Ground-state bootstrap of a Kerr oscillator and one linear mode with one-photon driving

Bosonic modes a and b have, with no cut-off on the number of quanta,
  H = a†²a² − a†a + b†b − (b† + b) + 0.5(a†b + b†a) − 0.5(a†b† + ab).
Bound its lowest eigenvalue E₀ on both sides.

Bounds, including derived ones, are rounded outwards (lower ones down, upper ones up). Widths, growth factors and percentages come from the printed numbers, and keep two significant digits.

Means are taken in a ground state, averaged over complex conjugation, so they are real. The equations of motion are
  [a, H] = 2a†a² − a − 0.5b† + 0.5b
  [b, H] = −0.5a† + 0.5a + b − 1
Stationarity, ⟨[O, H]⟩ = 0, gives
  O = a: 2⟨a†a²⟩ − ⟨a⟩ = 0
  O = b: ⟨b⟩ − 1 = 0
  O = a²: 4⟨a†a³⟩ + ⟨ab⟩ − ⟨b†a⟩ = 0
  O = a†b: −2⟨a†b†a²⟩ − 0.5⟨a²⟩ + 0.5⟨a†a⟩ + 2⟨b†a⟩ + 0.5⟨b²⟩ − 0.5⟨b†b⟩ − ⟨a⟩ = 0
  O = ab: 2⟨a†a²b⟩ + 0.5⟨a²⟩ − 0.5⟨a†a⟩ + 0.5⟨b²⟩ − 0.5⟨b†b⟩ − ⟨a⟩ − 0.5 = 0
No operator lowers the ground energy, so ⟨O†[H, O]⟩ ≥ 0:
  O = a: −2⟨a†²a²⟩ + ⟨a†a⟩ + 0.5⟨ab⟩ − 0.5⟨b†a⟩ ≥ 0
  O = a†: 2⟨a†²a²⟩ + 3⟨a†a⟩ − 0.5⟨ab⟩ + 0.5⟨b†a⟩ − 1 ≥ 0
  O = b: 0.5⟨ab⟩ − 0.5⟨b†a⟩ − ⟨b†b⟩ + ⟨b⟩ ≥ 0
  O = b†: −0.5⟨ab⟩ + 0.5⟨b†a⟩ + ⟨b†b⟩ − ⟨b⟩ + 1 ≥ 0
  O = a†a: 0.5⟨ab⟩ − 0.5⟨b†a⟩ ≥ 0
  O = a†b: 2⟨a†²b†a²b⟩ + 0.5⟨a†a²b⟩ − 0.5⟨a†b†a²⟩ + 2⟨a†b†ab⟩ − 0.5⟨b†ab²⟩ + 0.5⟨b†²ab⟩ + ⟨a†ab⟩ + ⟨ab⟩ − 0.5⟨b†a⟩ − 2⟨b†b⟩ + ⟨b⟩ ≥ 0

For a short certificate, H equals −3.6 + v†Gv, where the positive pivots of G's Gaussian elimination show that it is a sum of squares:
  v = (b, a†a, b†, a, a†, 1), G = [0.863, 0, 0, 0.582, −0.247, −0.863; 0, 1, 0, 0, 0, −1.51; 0, 0, 0.137, −0.253, −0.082, −0.137; 0.582, 0, −0.253, 0.886, 0, −0.329; −0.247, 0, −0.082, 0, 0.134, 0.329; −0.863, −1.51, −0.137, −0.329, 0.329, 3.329], pivots ≈ 0.86, 1.0, 0.14, 0.026, 0.0055, 0.049
So E₀ ≥ −3.6. With squares only, the optimum has ⟨(a†a − 1)(a†a − 2)⟩ = −0.098, which no whole number of quanta allows. Imposing (a†a − 1)(a†a − 2) ≥ 0 and (a†a − 2)(a†a − 3) ≥ 0, chosen near the mean number of quanta that diagonalization gives, closes 4.9% of its distance from the best upper bound found below.

By themselves, squares O†O with O above weight 2 add nothing, since their leading terms can't cancel. They count in the rows that impose both ⟨O†O⟩ ≥ 0 and ⟨O†[H, O]⟩ ≥ 0, which do not use the products. The weights are 1 for a and 2 for b. The table has the least and greatest ⟨H⟩ that the constraints allow, for all O up to a weight, from exactly checked semidefinite duals. The width between them is relative to 0.584, the best upper bound's gain over the best coherent state, whose energy is about −2.

constraints | free moments | lower | upper | width | seconds
squares only | 16 | −2.968 | none | — | 0.02
squares and such products | 16 | −2.949 | none | — | 0.03
both, weight 2 | 14 | −2.968 | −1.583 | 2.4 | 0.04
both, weight 3 | 33 | −2.721 | −2.233 | 0.84 | 0.3
both, weight 4 | 60 | −2.5863 | −2.509 | 0.13 | 0.9
both, weight 5 | 102 | −2.584162 | −2.5741 | 0.017 | 5
both, weight 6 | 154 | −2.584140986 | −2.58414084 | 2.5×10⁻⁷ | 33

A trial state with 30 oscillator states a mode gives E₀ ≤ −2.584140984. With constraints left out at weight 5, each bound's distance from the opposite end of the best interval, [−2.584140986, −2.584140984], grows by the factor in brackets:

restriction | lower | upper
O above weight 2 only annihilates | −2.946 (×17000) | −1.583 (×100)
O above weight 2 has at most one creation operator | −2.5878 (×170) | −2.522 (×6.2)
no O above weight 2 mixes modes | −2.602 (×850) | −2.455 (×13)
⟨O†[H, O]⟩ ≥ 0 only to weight 4, stationarity kept | −2.58429 (×7.1) | −2.554 (×3.0)
⟨O†O⟩ only to weight 4 | −2.58429 (×7.1) | −2.559 (×2.5)

With ⟨H⟩ at most the trial state's energy, the constraints bound other means, beside uncertified values.

mean of | certified at weight 5 | an optimum with squares only
a†a | [1.23389, 1.23403] | 1.35
b†b | [1.77029, 1.77063] | 2.22
a†²a² | [0.67517, 0.67546] | 0.60
a† + a | [−0.00003, 0.00003] | 0 within 10⁻⁴
a†² + a² | [−1.08604, −1.08565] | −1.17
a†b + b†a | [−1.58751, −1.58693] | −1.93
a†b† + ab | [2.00449, 2.00493] | 2.93
a†b†ab | [2.37149, 2.37204] | not fixed

The best coherent state, rounded to a = i and b = 1 − i, gives E₀ ≤ −2.000. The ratio ⟨a†²a²⟩/⟨a†a⟩² is in [0.4433, 0.4437], so the number distribution is narrower than Poisson's. The covariance of a†a and b†b is positive, in [0.1864, 0.1877].